Which of these steps are valid? Checking proposed lower bounds for the ²P energy of Te⁴⁵⁺

In Te⁴⁵⁺, N = 7 electrons move around a fixed nucleus of charge Z = 52. In atomic units their nonrelativistic Hamiltonian is H = Σ h_i + Σ 1/r_ij, with h = −½∇² − Z/r and the second sum over the 21 pairs. We bound E, the lowest energy with total spin S = 1/2, orbital angular momentum L = 1 and even parity, in the continuum and not just in a basis set. H conserves those and the z components of S and L, so we fix them all. States and levels of H always mean those of this sector. Working is shown rounded, but the final bounds have been verified in interval arithmetic from the exact integrals. Bounds on E are rounded outwards, and other bounds may be too. Some working uses unrounded values, so its last digits may not match, and a number printed as zero may only be small.

Shells and pairs
The levels of h are −Z²/2n², which is −1352 for the K shell (1s) and −338 for the L shell (2s and 2p). Call everything orthogonal to them external, or X. There h ≥ −Z²/18 = −150.2. The lowest occupation of the shells is K²L⁵, with a one-electron energy of −(13/8)Z² = −4394. Its only ²P term comes from the configuration 1s² 2s 2p⁴. Call it Φ. Here are the hydrogenic pair states, with the mean number of pairs that Φ has in each.
pair | number | ⟨r₁₂⟩ | ⟨1/r₁₂⟩
1s² ¹S | 1 | 0.04207 | 32.50
1s2s ¹S | 1/2 | 0.1187 | 12.05
1s2s ³S | 3/2 | 0.1204 | 9.772
1s2p ¹P° | 2 | 0.09824 | 13.51
1s2p ³P° | 6 | 0.1035 | 11.74
2s² ¹S | 0 | 0.1628 | 7.820
2s2p ¹P° | 2 | 0.1294 | 9.953
2s2p ³P° | 2 | 0.1713 | 6.906
2p² ¹S | 1/3 | 0.1314 | 11.27
2p² ³P | 4 | 0.1388 | 8.531
2p² ¹D | 5/3 | 0.1358 | 9.628
The pairs 2s² ¹S and 2p² ¹S have the same symmetry. The element between them is 0.03630 for r₁₂.

The upper bound
Summed over the pairs, the repulsion is 32.50 + (1/2)·12.05 + (3/2)·9.772 + 2·13.51 + 6·11.74 + 2·9.953 + 2·6.906 + (1/3)·11.27 + 4·8.531 + (5/3)·9.628 = 238.3, so the hydrogenic state has the energy −4155.7. With Z − q in place of Z in its orbitals, it has −(13/8)(Z² − q²) + 4.582(Z − q). That is least at q = 1.41, and gives E ≤ −4158.9. Hydrogenic orbitals with the separate charges 51.6 for 1s, 50.1 for 2s and 49.1 for 2p, made orthogonal in order of n, give E ≤ −4160.9.

A valid lower bound to start from
Bazley's inequality says that 1/r₁₂ ≥ Π(Π r₁₂ Π)⁻¹Π for any projector Π on pair states. For each pair we may choose Π according to where the other electrons are, since that commutes with everything that acts on the pair. Take Π to project on the KK, KL or LL pair states, whichever makes the number of K electrons 2. The resulting Hamiltonian conserves the occupation of the shells. With two K electrons, each pair within the K and L shells keeps a repulsion of 1/⟨r₁₂⟩. The exception is 2s² ¹S with 2p² ¹S, whose 2 × 2 matrix has to be inverted. That gives them 6.546 and 8.111, with −1.809 between them. All other pairs keep nothing.

Φ keeps a repulsion of 23.77 + (1/2)·8.427 + (3/2)·8.305 + 2·10.18 + 6·9.663 + 2·7.731 + 2·5.839 + (1/3)·8.111 + 4·7.203 + (5/3)·7.361 = 189.7, which gives an energy of −4204.3. Each other occupation that occurs in the sector has a floor under its energy.
occupation | one-electron energy ≥ | lowest term | repulsion kept | floor
K²L⁴X | −4206.2 | 1s² 2s² 2p² with 1s² 2p⁴ ³P | 135.2 | −4071.0
K²L³X² | −4018.4 | 1s² 2s² 2p with 1s² 2p³ ²P° | 95.6 | −3922.8
Of the remaining occupations that symmetry doesn't rule out, K²L²X³ has the lowest floor, −3767.4.
So −4204.3 ≤ E ≤ −4160.9. Here, as exercises, are some proposals for other steps that a proof might take. We set them knowing the answers, and any of them may be wrong on purpose. An operator inequality has to hold in every state, so one test function can refute it, but only an argument can confirm it.

Proposal 1
Sharpen Bazley's inequality for the KL and LL pairs of Φ, by letting a pair that leaves its shells attract with strength κ = 67. Those pairs now lose Δ = 39.9 of their repulsion, and the parts of ψ/r₁₂ that leave their shells have a total squared norm of σ² = 959. The Schur complement cuts the loss to 1/(1/Δ + κ/σ²) = 10.5. Since −4071.0 − κ is still high enough, E ≥ −4175.0.
Check: The inequality for each pair is right. But a state pays κ once for every pair whose removal leaves the same shells as removing one of those pairs from K²L⁵. The lowest floor after paying is that of K²L⁴X, which has six such pairs, and falls to −4071.0 − 6·67 = −4473.0. So the step is unproved, and that floor is all that it gives.

Proposal 2
For the pair state ψ = 2s2p ³P°, use 1/r₁₂ ≥ w|ψ⟩⟨ψ| with w = 1/√(⟨r₁⟩² + ⟨r₂⟩²), from the orbitals' mean radii.
Check: Here w = 1/√(0.1154² + 0.09615²) = 6.66. The sharpest test is the function f = r₁₂ψ, for which the left side is ⟨f|1/r₁₂|f⟩ = ⟨r₁₂⟩ = 0.171 and the right side is w⟨r₁₂⟩² = 0.195. So the step is false. The most that ψ can keep this way is 1/0.1713 = 5.84.

Proposal 3
Use the screened 2p orbitals of charge 49.1, with projector p, in place of the hydrogenic ones. For l = 1, bound the one-electron operator by h ≥ −336.95p − 240(1 − p).
Check: In the screened orbital itself ⟨h⟩ = −336.95, so no harm shows there. But h couples it to other orbitals. Its squared overlap with the true 2p is [4·49.1·52/101.1²]⁵ = 0.99589. In the true orbital the left side is −338.00, and the right side is −336.95·0.99589 − 240·0.00411 = −336.55. So the step is false. To find a valid coefficient, note that h + 240 has one negative level with l = 1, and that the next level of h is −150.22. So the mean of its inverse in the screened orbital is at most G = −0.99589/98.00 + 0.00411/89.78 = −0.01012. Since that is negative, h + 240 ≥ p/G. Any coefficient of p up to −240 + 1/G = −338.85 is therefore valid.

Proposal 4
Suppose that an outer electron feels the screening potential 6/(r + 0.043). Make its levels exactly solvable, with 6/(r + 0.043) ≥ 4.8/r − 0.041/r².
Check: Multiplied by r²(r + 0.043), this says that 1.20r² − 0.165r + 0.00176 ≥ 0. That needs 0.165 to be at most 2√(1.20·0.00176) = 0.0920. So the step is false. At r = 0.0689 the two sides are 53.6 and 61.0.

Proposal 5
Let the pair state ψ = 1s² ¹S keep more, at the price of an attraction in every other pair state: 1/r₁₂ ≥ 25.1|ψ⟩⟨ψ| − κ(1 − |ψ⟩⟨ψ|), with κ = 30.
Check: This gives up 32.50 − 25.1 = 7.40 in ψ. Test it on f = [1 + c(r₁₂ − ⟨r₁₂⟩)]ψ, which keeps the electrons further apart and has ⟨ψ|f⟩ = 1. With u = ⟨r₁₂⟩⟨1/r₁₂⟩ − 1 = 0.367, its repulsion is ⟨1/r₁₂⟩ − 2cu + c²u⟨r₁₂⟩, and its weight outside ψ is c² times the variance of r₁₂, which is 0.000449. At the worst c, 12.7, we find that ψ must give up at least 0.367²/(0.367·0.0421 + 30·0.000449) = 4.66. The step passes that test, but a test is no proof. For a sufficient condition, the Schur complement shows that it is enough to give up 1/(1/Δ + κ/σ²), where Δ = ⟨1/r₁₂⟩ − 1/⟨r₁₂⟩ = 8.73 and σ² = 746 is the variance of 1/r₁₂. That comes to 6.46, so the step is valid.

Proposal 6
Turn a pair term into a one-electron term. If there are n L electrons, the number of pairs among them is at least 3.5n − 7.
Check: There are n(n − 1)/2 pairs. In Φ that is 10, against 10.5. Completing the square for any real n would need the constant 4²/2 = 8. But n is a whole number, and 3.5n − n(n − 1)/2 is then at most 8, which it reaches at n = 4. So the step is false.

Proposal 7
By the Pauli principle, the pair state 2p² ¹S holds at most 3/2 pairs.
Check: Φ has 1/3. But pairs aren't fermions. That state is an equal sum over three pairs of spin orbitals, and each of those acts as a quasi-spin ½, up if it is full and down if it is empty. The number of pairs in the state is S₊S₋/3 = (S + M)(S − M + 1)/3. The most is at S = 3/2 and M = 1/2, which is 2p⁴ ¹S, with 2·2/3 = 4/3. So the step is valid.